Mean-field theory and entanglement in the transverse-field Ising model on a square

Each site has a spin ½ with Pauli matrices X, Y, Z, and a string is a product of these. Is the lowest energy of a product of single-site states also a lower bound on the lowest eigenvalue E₀?
  (a) H = −2Z₁Z₂ − 2Z₁Z₄ − 2Z₂Z₃ − 2Z₃Z₄ − 5X₁ − 5X₂ − 5X₃ − 5X₄
  (b) H = −2Z₁Z₂ − 2Z₁Z₄ − 2Z₂Z₃ − 2Z₃Z₄ − 3X₁ − 3X₂ − 3X₃ − 3X₄

Bounds are rounded outwards (lower ones down, upper ones up). Percentages come from the rounded numbers as printed.

(a) Such a product, with Bloch vectors (xᵢ, yᵢ, zᵢ), has the energy E = −2z₁z₂ − 2z₁z₄ − 2z₂z₃ − 2z₃z₄ − 5x₁ − 5x₂ − 5x₃ − 5x₄. Each vector has length at most 1, so with one Lagrange multiplier for each site,
  L = 5(x₁² + z₁²) + 5(x₂² + z₂²) + 5(x₃² + z₃²) + 5(x₄² + z₄²) ≤ 20,
and completing the squares gives
  2E + L + 20 = 5(x₁ − 1)² + 5(x₂ − 1)² + 5(x₃ − 1)² + 5(x₄ − 1)² + (1/5)(5z₁ − 2z₂ − 2z₄)² + (1/5)(−2z₂ + 5z₃ − 2z₄)² + (1/85)(17z₂ − 8z₄)² + (45/17)z₄².
So every product of single-site states, and every mixture of them, has E ≥ −(20 + 20)/2 = −20.

Now allow entanglement, and start from the state with X₁ = X₂ = X₃ = X₄ = 1. With c = cos θ and s = sin θ, U = exp(iθG/2) has U†PU = cP + i·sPG if P anticommutes with G. Apply U in turn for
  G = Z₂Y₃, c₁ = 40/41, s₁ = 9/41
  G = Z₃Y₄, c₂ = 40/41, s₂ = 9/41
  G = Y₁Z₄, c₃ = 40/41, s₃ = 9/41
  G = Z₁Y₂, c₄ = 40/41, s₄ = 9/41
Only products of the fixed strings have nonzero means in the starting state, so ⟨Z₁Z₂⟩ = s₁s₂s₃c₄ + c₁s₄ = 634320/2825761, ⟨Z₁Z₄⟩ = s₃ = 9/41, ⟨Z₂Z₃⟩ = s₁c₄ + c₁s₂s₃s₄ = 634320/2825761, ⟨Z₃Z₄⟩ = s₂ = 9/41, ⟨X₁⟩ = c₃c₄ = 1600/1681, ⟨X₂⟩ = c₁c₄ − s₁s₂s₃s₄ = 2683039/2825761, ⟨X₃⟩ = c₁c₂ = 1600/1681, ⟨X₄⟩ = c₂c₃ = 1600/1681. This gives ⟨H⟩ = −2·(634320/2825761) − 2·(9/41) − 2·(634320/2825761) − 2·(9/41) − 5·(1600/1681) − 5·(2683039/2825761) − 5·(1600/1681) − 5·(1600/1681) ≤ −20.8006. That is 4.0% deeper than the bound on products. So mean-field theory gives no lower bound, and every ground state is entangled.

On any set of mutually anticommuting strings P, Σ⟨P⟩² ≤ 1, because the operator Σ⟨P⟩P has the mean Σ⟨P⟩² and squares to that same number. These inequalities can be added with weights. The weighted sets
  1 × {Z₁Z₂, X₁}
  1 × {Z₂Z₃, X₂}
  1 × {Z₁Z₄, X₄}
  1 × {Z₃Z₄, X₃}
add up to ⟨Z₁Z₂⟩² + ⟨Z₁Z₄⟩² + ⟨Z₂Z₃⟩² + ⟨Z₃Z₄⟩² + ⟨X₁⟩² + ⟨X₂⟩² + ⟨X₃⟩² + ⟨X₄⟩² ≤ 4. By Cauchy–Schwarz, with each squared coupling divided by its coefficient in that sum,
  ⟨H⟩² ≤ 4·(4 + 4 + 4 + 4 + 25 + 25 + 25 + 25) = 464,
so all states have ⟨H⟩ ≥ −4√29 ≥ −21.5407.

Hence −21.5407 ≤ E₀ ≤ −20.8006, a gap of 3.6% of the trial energy's depth below the spectrum's mean (at 0). Numerically (uncertified) E₀ ≈ −20.8457, so the lower bound has 94% of the slack.

(b) Here E = −2z₁z₂ − 2z₁z₄ − 2z₂z₃ − 2z₃z₄ − 3x₁ − 3x₂ − 3x₃ − 3x₄. With
  L = 4(x₁² + z₁²) + 4(x₂² + z₂²) + 4(x₃² + z₃²) + 4(x₄² + z₄²) ≤ 16,
we have
  2E + L + 9 = (1/4)(4x₁ − 3)² + (1/4)(4x₂ − 3)² + (1/4)(4x₃ − 3)² + (1/4)(4x₄ − 3)² + (2z₁ − z₂ − z₄)² + (−z₂ + 2z₃ − z₄)² + 2(z₂ − z₄)².
So every product of single-site states has E ≥ −(16 + 9)/2 = −25/2 = −12.5.

Now allow entanglement, and start from the state with X₁ = X₂ = X₃ = X₄ = 1. Apply U in turn for
  G = Z₂Y₃, c₁ = 24/25, s₁ = 7/25
  G = Z₃Y₄, c₂ = 24/25, s₂ = 7/25
  G = Y₁Z₄, c₃ = 12/13, s₃ = 5/13
  G = Z₁Y₂, c₄ = 24/25, s₄ = 7/25
Then ⟨Z₁Z₂⟩ = s₁s₂s₃c₄ + c₁s₄ = 12096/40625, ⟨Z₁Z₄⟩ = s₃ = 5/13, ⟨Z₂Z₃⟩ = s₁c₄ + c₁s₂s₃s₄ = 12096/40625, ⟨Z₃Z₄⟩ = s₂ = 7/25, ⟨X₁⟩ = c₃c₄ = 288/325, ⟨X₂⟩ = c₁c₄ − s₁s₂s₃s₄ = 37097/40625, ⟨X₃⟩ = c₁c₂ = 576/625, ⟨X₄⟩ = c₂c₃ = 288/325. This gives ⟨H⟩ = −2·(12096/40625) − 2·(5/13) − 2·(12096/40625) − 2·(7/25) − 3·(288/325) − 3·(37097/40625) − 3·(576/625) − 3·(288/325) ≤ −13.3414. That is 6.7% deeper than the bound on products, so the ground state is entangled.

The weighted sets
  1 × {Z₁Z₂, X₁}
  1 × {Z₂Z₃, X₂}
  1 × {Z₁Z₄, X₄}
  1 × {Z₃Z₄, X₃}
add up to ⟨Z₁Z₂⟩² + ⟨Z₁Z₄⟩² + ⟨Z₂Z₃⟩² + ⟨Z₃Z₄⟩² + ⟨X₁⟩² + ⟨X₂⟩² + ⟨X₃⟩² + ⟨X₄⟩² ≤ 4. By Cauchy–Schwarz,
  ⟨H⟩² ≤ 4·(4 + 4 + 4 + 4 + 9 + 9 + 9 + 9) = 208,
so all states have ⟨H⟩ ≥ −4√13 ≥ −14.4223.

Hence −14.4223 ≤ E₀ ≤ −13.3414, a gap of 8.1% of the trial energy's depth below the spectrum's mean (at 0). Numerically E₀ ≈ −13.5200, so the lower bound has 83% of the slack.